Anisotropic chiral Rabi model: lowest level of a sector

A doublet (σz = ±1, σ₊ = σ₋† = |↑⟩⟨↓|) couples to untruncated oscillators a and b. In units of a's quantum,
H = a†a + b†b + σz + 0.8(aσ₊ + a†σ₋) + 0.6(b†σ₊ + bσ₋).
Enclose the lowest energy E among the states that H connects to |0,1,↓⟩ (no quanta in a, one in b).

Bounds are rounded outwards (lower ones down, upper ones up). Gaps, misses and percentage errors come from the printed numbers.

aσ₊ annihilates |0,1,↓⟩, and b†σ₊ and a†σ₋ alternately generate |0,1,↓⟩, |0,2,↑⟩, |1,2,↓⟩, |1,3,↑⟩, |2,3,↓⟩, …. In this chain d(n) = ⟨n|H|n⟩ and β(n) = ⟨n−1|H|n⟩², counting sites from 0.
|j,j+1,↓⟩: d(2j) = j + (j+1) − 1 = 2j, β(2j) = 0.64j.
|j,j+2,↑⟩: d(2j+1) = j + (j+2) + 1 = 2j + 3, β(2j+1) = 0.36(j+2).
Thus d = 0, 3, 2, 5, 4, 7, 6, 9, … and β = 0, 0.72, 0.64, 1.08, 1.28, 1.44, 1.92, 1.8, ….

For any weight q > 0, a link can lower the energy by at most qψ(n)² + (β/q)ψ(n−1)², by a completed square. So H ≥ diag R, with R(n) = d(n) − q(n) − β(n+1)/q(n+1) and q(0) = 0. The weights q(2j) = 1.25j and q(2j+1) = 1.25(j+2) give
R(2j) = 2j − 1.25j − 0.288 = 0.75j − 0.288,
R(2j+1) = 2j + 3 − 1.25(j+2) − 0.512 = 0.75j − 0.012.
So R = −0.288, −0.012, 0.462, 0.738, 1.212, … and E ≥ R(0) = −0.288.

Now keep sites 0 to 3 exact. For the tail, q(2j) = 1.6j and q(2j+1) = 1.6(j+2) give
R(2j) = 2j − 1.6j − 0.225 = 0.4j − 0.225,
R(2j+1) = 2j + 3 − 1.6(j+2) − 0.4 = 0.4j − 0.6.
Beyond site 3, R(n) ≥ R(5) = 0.2 ≥ x = −0.2459, so there the pivots of H − x, eliminated inwards by p(n) = d(n) − x − β(n+1)/p(n+1), are at least q(n). From q(4) = 3.2, rounding down:
p(3): 5.2459 − 1.28/3.2 → 4.8459
p(2): 2.2459 − 1.08/4.8459 → 2.023
p(1): 3.2459 − 0.64/2.023 → 2.9295
p(0): 0.2459 − 0.72/2.9295 → 0.0001
All are positive, so E ≥ −0.2459. The state ψ = (100, −29, 11, −2) has Σψ² = 10966 and Σdψ² = 2523 + 242 + 20 = 2785, and the links subtract 2(2900√0.72 + 319√0.64 + 22√1.08) ≥ 5477.5, so ⟨H⟩ ≤ (2785 − 5477.5)/10966 ≤ −0.2455.

The coupling lowers the level by S = d(0) − E ≈ 0.246. Each row is a separate certificate, whose pivots keep more digits than the worked ones.
last site kept | lower (pivots) | upper (chain cut there) | gap/S | time
1 | −0.253 | −0.223 | 0.12 | 3 ms
2 | −0.2459 | −0.2433 | 0.011 | 5 ms
3 | −0.24579 | −0.24558 | 8.5e-4 | 3 ms
4 | −0.2457395 | −0.2457305 | 3.7e-5 | 4 ms
5 | −0.24573882 | −0.24573833 | 2.0e-6 | 3 ms
6 | −0.245738712 | −0.245738697 | 6.1e-8 | 3 ms

The bound −0.288 misses by 17% of S, of which 72% is ⟨R⟩ − R(0) and 28% the dropped squares. Uncertified, ⟨a†a⟩ ≈ 0.0125, ⟨b†b⟩ ≈ 1.09 and ⟨σz⟩ ≈ −0.846.

Second-order perturbation theory about site 0 gives 0 − 0.72/3 ≈ −0.2400, which is too high by 2.3% of S. Fourth order adds (0.72/3²)(0.72/3 − 0.64/2) ≈ −0.0064, and the sum, −0.2464, is too low by 0.27% of S.

With the couplings scaled by λ, new round weights, and the miss and S taken from each row's upper bound:
λ | bound from the least R | E | its miss/S
0.25 | −0.01800 | [−0.01503, −0.01502] | 20%
0.5 | −0.0720 | [−0.0604, −0.0603] | 19%
1.5 | −0.6480 | [−0.5650, −0.5649] | 15%
2 | −1.152 | [−1.023, −1.022] | 13%
3 | −2.592 | [−2.330, −2.329] | 11%